The monomer–dimer gas on the fluorite net with two types of bond

The infinite fluorite net has sites A, B and C in each cell (r₁,r₂,r₃). With a bare letter meaning cell 0, the bonds of type 1 are the translates of A–B, A–B(−1,0,0), A–B(0,−1,0) and A–B(0,0,−1); those of type 2 are the translates of B–C, B–C(−1,0,0), B–C(0,−1,0) and B–C(0,0,−1). Dimers cover bonds, no two sharing a site, with activity 2z on type 1 and z on type 2, where z = 1. Bound the pressure p = lim (ln Z)/N per site.

Bounds are rounded outwards (lower ones down, upper ones up). Gaps and percentages come from the printed numbers.

By Heilmann–Lieb the matching polynomial's roots are real, with squares x ≤ 4×11 = 44, as a path continues along bonds of total weight at most 11. So p is the mean of g(x) = ½ ln(1 + x), whose derivatives alternate in sign. By Godsil, ⟨xᵏ⟩ counts closed walks of length 2k on the tree of self-avoiding paths, each outward step weighted by its activity over z.

From A, the paths of 1, 2, … steps weigh 8, 80, 384, 3888, 18432, and the closed walks of 2, 4, … steps 8, 8² + 4×2×10 = 144, 8³ + 2×8×80 + 4×2×10² + 384 = 2976, then 66384 and 1553760.
From B, the paths of 1, 2, … steps weigh 12, 60, 612, 2892, 29268, and the closed walks of 2, 4, … steps 12, 12² + 4×2×6 + 4×3 = 204, 12³ + 2×12×60 + 4×2×6² + 4×3² + 612 = 4104, then 90252 and 2094552.
From C, the paths of 1, 2, … steps weigh 4, 44, 228, 2268, 10836, and the closed walks of 2, 4, … steps 4, 4² + 4×11 = 60, 4³ + 2×4×44 + 4×11² + 228 = 1128, then 23868 and 540792.
With six rings of 4 bonds per cell, of total weight 24, the mean first departs from that on the tree of all non-reversing paths at k = 4: 60232 − 8×24/3 = 60168.

For k = 0, 1, …, the moments mₖ = ⟨xᵏ⟩ begin 1, 8, 136, 2736, 60168, 1396368, 33595136, 829402176. The means of (44 − x)xᵏ begin 36, 216, 3248, 60216, 1251024, 27845056.

A Gauss, Radau or Lobatto rule replaces the spectrum by a few weighted nodes with the same moments up to order K, fixing none, one or both ends of x's range as nodes. The others are the roots of a polynomial that is orthogonal under the weight which vanishes at those ends. The rule integrates a Hermite interpolant of g, whose remainder has one sign, so rules with a node at 0 give lower bounds and the others upper bounds.
K = 1: Lobatto gives (9/11) g(0) + (2/11) g(44), so p ≥ 0.346.
   Gauss gives g(8), so p ≤ 1.099.
K = 2: Radau gives (9/17) g(0) + (8/17) g(17), so p ≥ 0.680.
   Radau gives (18/19) g(6) + (1/19) g(44) ≈ 0.922 + 0.100, so p ≤ 1.022.
K = 3: Lobatto gives 0.4917 g(0) + 0.4960 g(406/27) + (53/4301) g(44) ≈ 0 + 0.688 + 0.023, so p ≥ 0.711.
   Gauss, from the roots of 9x² − 206x + 424, gives 0.6881 g((103 − √6793)/9) + 0.31194 g((103 + √6793)/9) ≈ 0.4094 + 0.4793, so p ≤ 0.889.
K = 4: Radau, from the roots of 53x² − 1707x + 10893, gives 0.4081 g(0) + 0.4004 g(8.769) + 0.1915 g(23.44) ≈ 0 + 0.456 + 0.306, so p ≥ 0.762.
   Radau, from the roots of 2196x² − 45819x + 76786, gives 0.6471 g(1.838) + 0.34906 g(19.027) + 0.003845 g(44) ≈ 0.3375 + 0.5231 + 0.0073, so p ≤ 0.868.
K = 5: Lobatto, from the roots of 38393x² − 1166244x + 6833739, gives 0.3951 g(0) + 0.3855 g(7.930) + 0.2186 g(22.45) + 0.0008406 g(44) ≈ 0 + 0.4220 + 0.3448 + 0.0016, so p ≥ 0.768.
   Gauss, from the roots of 4445x³ − 166596x² + 1449939x − 1103976, gives 0.5212 g(0.8408) + 0.3347 g(11.98) + 0.1441 g(24.66) ≈ 0.159 + 0.429 + 0.234, so p ≤ 0.822.

Gaps are relative to the last row's midpoint, p ≈ 0.785, and K = 9 is skipped.
K | p ≥ | p ≤ | gap/p
6 | 0.779 | 0.815 | 4.6%
7 | 0.780 | 0.798 | 2.3%
8 | 0.783 | 0.795 | 1.5%
10 | 0.7844 | 0.7879 | 0.45%
11 | 0.7845 | 0.7861 | 0.20%
These rules and 11 exact moments took 2 s. The Mayer series begins 4 − 34 + 456 − 7521 ≈ −7095, with growing terms. At K = 8, knowing only x ≤ 88 gives p ≤ 0.796, and having no ceiling p ≤ 0.798, which multiply the gap by 1.1 and 1.3.

The covered share of the sites is ρ = ⟨zx/(1 + zx)⟩. Its derivatives in x alternate too, and the rules without the top node are Padé approximants. These are the first few.
ρ ≤ 8z/(1 + 8z) ≤ 0.8889
ρ ≥ 8z/(1 + 17z) ≥ 0.4444
ρ ≤ (72z + 424z²)/(9 + 206z + 424z²) ≤ 0.7763
ρ ≥ (424z + 6448z²)/(53 + 1707z + 10893z²) ≥ 0.5431
ρ ≤ (35560z + 728248z² + 1103976z³)/(4445 + 166596z + 1449939z² + 1103976z³) ≤ 0.6855
K = 11 gives 0.5847 ≤ ρ ≤ 0.5914. The Bethe approximation, which ignores rings, gives p ≈ 0.7844, and that lies 0.013% of p below the lower bound.